How a Zeeman field on C2 polarizes the rest of NH₂CHCHCHS

C₃H₅NS is the planar all-trans zigzag NH₂–CH–CH–CH–S, numbered 1 to 5 in that order. Its chain bonds lie in the yz plane at ±30° to +y, with the even atoms towards +z, and all its angles are 120°. It has N1–C2 = 1.36, C2–C3 = 1.38, C3–C4 = 1.43, C4–S5 = 1.66, N–H = 1.01 and C–H = 1.09 Å. Ĥ is the Coulomb Hamiltonian of 6 π electrons (40 more are frozen) in 5 orbitals: π₁² π₂² π₃² of Hartree–Fock (RHF) in cc-pVDZ, and the 2 virtual π combinations closest to the STO-3G space. Its rounded integrals define a finite-basis problem, not the continuum one. Energies are in Eh, with totals counted from E(RHF) = −568.471 Eh. The Fock levels are π₁ −0.539 (57% on N1), π₂ −0.418 (34% on C4), π₃ −0.289 (45% on S5), π₄ 0.146 (38% on C4) and π₅ 0.341 (40% on C3). Percentages are uncertified weights of orbitals on atoms and, below, of vectors in excitations i → a of the RHF determinant (only the largest are listed).

ψ is the lowest of 50 ¹A′ states (in Cs), with energy E₀. Let O_b be the π spin S_z on atom b, in Löwdin-orthogonalized projections of the valence STO-3G functions. Adding −εO_a to Ĥ, where a is C2, changes ⟨O_b⟩ by εR_b to first order. Bound R_b, first when b is C4. Bounds are rounded outwards. Widths are taken from the printed bounds; other table entries, intermediate steps and diagnostics use unrounded values.

As an exception, the self-response's ratio to the uncoupled one comes from the printed numbers. Its range is rounded outwards.

R_b = 2⟨f|K⁻¹|g⟩, where K = Ĥ − E₀, and f and g are O_aψ and O_bψ, both triplets. An untimed diagonalization, then verified, supplies ψ and the gap in K ⪰ Δ for each symmetry in which f has a part:
symmetry | states | lowest state | Δ | f consists of | ‖f‖ | ‖g‖ | ⟨f, g⟩
³A′ | 45 | 86% π₃ → π₄ | 0.144 | 31% π₁ → π₅ and 31% π₁ → π₄ | 0.3912 | 0.3923 | 0.0068

For any x and y, with residuals r = f − Kx and s = g − Ky, J = ⟨f, y⟩ + ⟨x, s⟩ is off by ⟨r|K⁻¹|s⟩. As ‖2K⁻¹ − 1/Δ‖ ≤ 1/Δ, R_b lies in 2J + (⟨r, s⟩ ± ‖r‖‖s‖)/Δ (Barnsley–Robinson). With x = y = 0 this is (0.006765 ± 0.3912×0.3923)/0.144 ≈ [−1.02, 1.12]. Taking x = f/ω, with f's mean excitation energy ω = 0.301, and y likewise, gives 0.0987 + (0.009488 ± 0.1627×0.1655)/0.144 ≈ [−0.03, 0.36]. Later rows make J stationary in larger spaces: the span of O_cψ over all atoms c, or excitations of the determinant. Widths are relative to the uncertified R_b = 0.212.
x and y | dimension | ms | 2J | centre shift | ± | R_b | relative width | R_a
x = y = 0 | 0 | 0.4 | 0 | 0.047 | 1.066 | [−1.02, 1.12] | 1010% | [0.00, 2.13]
x ∝ f, y ∝ g | 1 | 0.5 | 0.099 | 0.066 | 0.187 | [−0.03, 0.36] | 184% | [1.01, 1.39]
span of all O_cψ | 4 | 0.8 | 0.205 | 0.01 | 0.05 | [0.16, 0.27] | 52% | [1.196, 1.291]
singles | 6 | 0.6 | 0.159 | 0.162 | 0.504 | [−0.19, 0.83] | 481% | [1.04, 1.90]
up to doubles | 24 | 0.6 | 0.151 | 0.187 | 0.453 | [−0.12, 0.80] | 434% | [1.10, 1.85]
up to triples | 42 | 0.6 | 0.21171 | 0.00088 | 0.00167 | [0.2109, 0.2143] | 1.6% | [1.2185, 1.2269]

The 4 vectors made from the correlated ψ give an interval 8.4 times narrower than the 24 excitations of the determinant.

For all atoms, beside the uncertified sum over uncoupled RHF orbitals:
b | bonds from C2 | ⟨f, g⟩ | uncoupled | x ∝ f, y ∝ g | span of all O_cψ | up to triples | first of all the trial spaces to fix the sign
C2 | 0 | 0.1530 | 0.361 | [1.01, 1.39] | [1.196, 1.291] | [1.2185, 1.2269] | x ∝ f, y ∝ g
N1 | 1 | −0.0287 | −0.058 | [−0.12, 0.03] | [−0.029, 0.015] | [−0.0064, −0.0037] | up to triples
C3 | 1 | −0.1060 | −0.215 | [−1.03, −0.72] | [−0.961, −0.868] | [−0.9012, −0.8958] | x ∝ f, y ∝ g
C4 | 2 | 0.0068 | −0.010 | [−0.03, 0.36] | [0.16, 0.27] | [0.2109, 0.2143] | span of all O_cψ
S5 | 3 | −0.0251 | −0.078 | [−0.64, −0.35] | [−0.585, −0.490] | [−0.5346, −0.5289] | x ∝ f, y ∝ g

The signs provably alternate with the number of bonds. The uncoupled estimate has the wrong sign at C4. By the best bounds on R_a, the self-response is 3.37 to 3.40 times the uncoupled one.